Casimir bounds for a Heisenberg magnet on an infinite decorated chain of five sites per cell

Site i has spin sᵢ and spin vector Sᵢ (ħ = 1). H is the sum of h over all shifts of the site numbers by multiples of 5. Enclose the ground-state energy per cell, e₀, for
  (a) h = 2S₁·S₂ + S₁·S₃ + 2S₂·S₄ + 2S₃·S₄ + S₃·S₅ + 2S₅·S₆, with spin 1 on sites 1 and 3; 1/2 on sites 2, 4 and 5
  (b) h = 4S₁·S₂ + S₁·S₃ + 4S₂·S₄ + 4S₃·S₄ + 5S₃·S₅ + 5S₅·S₆, with all spins 3/2
  (c) h = S₁·S₂ + 3S₁·S₃ + S₂·S₄ + 3S₃·S₄ + S₃·S₅ + 2S₅·S₆, with all spins 1/2

Bounds are rounded outwards (lower ones down, upper ones up). Percentages come from the rounded numbers as printed.

(a) Giving each term its own lowest eigenvalue, e₀ ≥ −21/2. Larger blocks can do better, and the addition of angular momenta solves some of them. Translates of a term count as the same term.

If the spins of two groups of sites add up to p ≥ q, the scalar product of their spin vectors is at least −q(p + 1). Allowing stars (a site with some of its neighbours), write h as the sum of the left sides in
  S₁·S₂ ≥ −(1/2)·2 = −1
  S₆·(S₅ + S₇ + S₈) ≥ −1·3 = −3
  2S₄·(S₂ + S₃) ≥ −2·(1/2)·(5/2) = −5/2
  S₅·(S₃ + S₆) ≥ −(1/2)·3 = −3/2
The shared terms add up: 1 + 1 = 2 for S₁·S₂, S₅·S₆. So e₀ ≥ −8. Allowing bipartite blocks (two groups with every bond between them) gains nothing.

For an upper bound, take the state, repeated every ten sites, with
  S₁₀ + S₁₂ + S₁₃ (spin 2) and S₁₁ + S₁₄ (spin 3/2) coupled to spin 1/2 down, with scalar product −9/2 and ⟨S₁₀ᶻ⟩ = ⟨S₁₂ᶻ⟩ = −1/4, ⟨S₁₁ᶻ⟩ = 1/3, ⟨S₁₃ᶻ⟩ = −1/2, ⟨S₁₄ᶻ⟩ = 1/6
  S₆ + S₉ (spin 3/2) and S₅ + S₇ + S₈ (spin 2) coupled to spin 1/2 up, with scalar product −9/2 and ⟨S₅ᶻ⟩ = ⟨S₇ᶻ⟩ = 1/4, ⟨S₆ᶻ⟩ = −1/3, ⟨S₈ᶻ⟩ = 1/2, ⟨S₉ᶻ⟩ = −1/6
In a group of sites at its largest spin p, Sᵢ acts as sᵢ/p times the group's spin, and an inner bond gives sᵢsⱼ. The moments follow from a rule: if spins p and q are coupled to total spin S with Sᶻ = S, the first has the mean z component [S(S+1) + p(p+1) − q(q+1)]/(2S + 2). A bond between separate factors of the state gives ⟨Sᵢᶻ⟩⟨Sⱼᶻ⟩. Two cells give e₀ ≤ [2·(−3/4) − 3/2 + 2·(−3/8) + 2·(−3/4) + (−1/2)·(1/4) + 2·(−3/4) + 2·(−3/4) − 3/2 + 2·(−3/8) + 2·(−3/4) + (1/2)·(−1/4) + 2·(−3/4)]/2 = −55/8 = −6.875.

Hence −8 ≤ e₀ ≤ −6.875, a gap of 16% of the trial energy's depth below the spectrum's mean (at 0). A ring of 10 sites gives −7.524 (uncertified).

(b) Term by term, e₀ ≥ −345/4.

Allowing stars, write h as the sum of the left sides in
  2S₆·(S₅ + S₇) ≥ −2·(3/2)·4 = −12
  2S₂·(S₁ + S₄) ≥ −12
  S₃·(S₄ + S₅) ≥ −(3/2)·4 = −6
  S₃·(S₁ + S₄ + S₅) ≥ −(3/2)·(11/2) = −33/4
  2S₄·(S₂ + S₃) ≥ −12
  3S₅·(S₃ + S₆) ≥ −3·(3/2)·4 = −18
Here 2 + 3 = 5 for S₅·S₆; 2 + 2 = 4 for S₁·S₂, S₂·S₄; 1 + 1 + 2 = 4 for S₃·S₄; 1 + 1 + 3 = 5 for S₃·S₅. So e₀ ≥ −273/4 = −68.25. Allowing bipartite blocks gains nothing.

For an upper bound, take the state, repeated every ten sites, with
  S₁₀ + S₁₂ (spin 3) and S₈ + S₁₁ + S₁₄ (spin 9/2) coupled to spin 3/2 up, with scalar product −33/2 and ⟨S₈ᶻ⟩ = ⟨S₁₁ᶻ⟩ = ⟨S₁₄ᶻ⟩ = 11/10, ⟨S₁₀ᶻ⟩ = ⟨S₁₂ᶻ⟩ = −9/10
  S₅ and S₃ + S₆ (spin 3) coupled to spin 3/2 down, with scalar product −6 and ⟨S₃ᶻ⟩ = ⟨S₆ᶻ⟩ = −6/5, ⟨S₅ᶻ⟩ = 9/10
  S₇ᶻ = 3/2, S₉ᶻ = −3/2
Two cells give e₀ ≤ [4·(−11/4) + (11/10)·(−6/5) + 4·(−11/4) + 4·(−6/5)·(11/10) + 5·(−3) + 5·(−3) + 4·(−6/5)·(3/2) + (−6/5)·(11/10) + 4·(3/2)·(−3/2) + 4·(11/10)·(−3/2) + 5·(−11/4) + 5·(−11/4)]/2 = −55.11.

Hence −68.25 ≤ e₀ ≤ −55.11, a gap of 24% of the trial energy's depth below the spectrum's mean (at 0). A ring of 5 sites, which the trial state does not fit, gives −54.082.

(c) Term by term, e₀ ≥ −33/4.

Allowing stars, write h as the sum of the left sides in
  S₆·S₅ ≥ −(1/2)·(3/2) = −3/4
  S₆·(S₅ + S₇ + S₈) ≥ −(1/2)·(5/2) = −5/4
  S₃·(S₁ + S₄) ≥ −1
  S₃·(S₁ + S₄ + S₅) ≥ −5/4
  S₄·(S₂ + S₃) ≥ −1
Here 1 + 1 = 2 for S₅·S₆; 1 + 1 + 1 = 3 for S₁·S₃, S₃·S₄. So e₀ ≥ −21/4 = −5.25. Allowing bipartite blocks gains nothing.

For an upper bound, take the state, repeated every ten sites, with
  S₁₁ + S₁₄ + S₁₅ (spin 3/2) and S₁₀ + S₁₂ + S₁₃ (spin 3/2) coupled to spin 0, with scalar product −15/4
  S₆ + S₉ (spin 1) and S₇ + S₈ (spin 1) coupled to spin 0, with scalar product −2
Two cells give e₀ ≤ [−5/12 + 3·(−5/12) − 5/12 + 3·(−5/12) − 5/12 − 1/2 + 3·(−1/2) − 1/2 + 3·(−1/2) + 2·(−5/12)]/2 = −103/24 ≤ −4.2916.

Hence −5.25 ≤ e₀ ≤ −4.2916, a gap of 22% of the trial energy's depth below the spectrum's mean (at 0). A ring of 10 sites gives −4.694.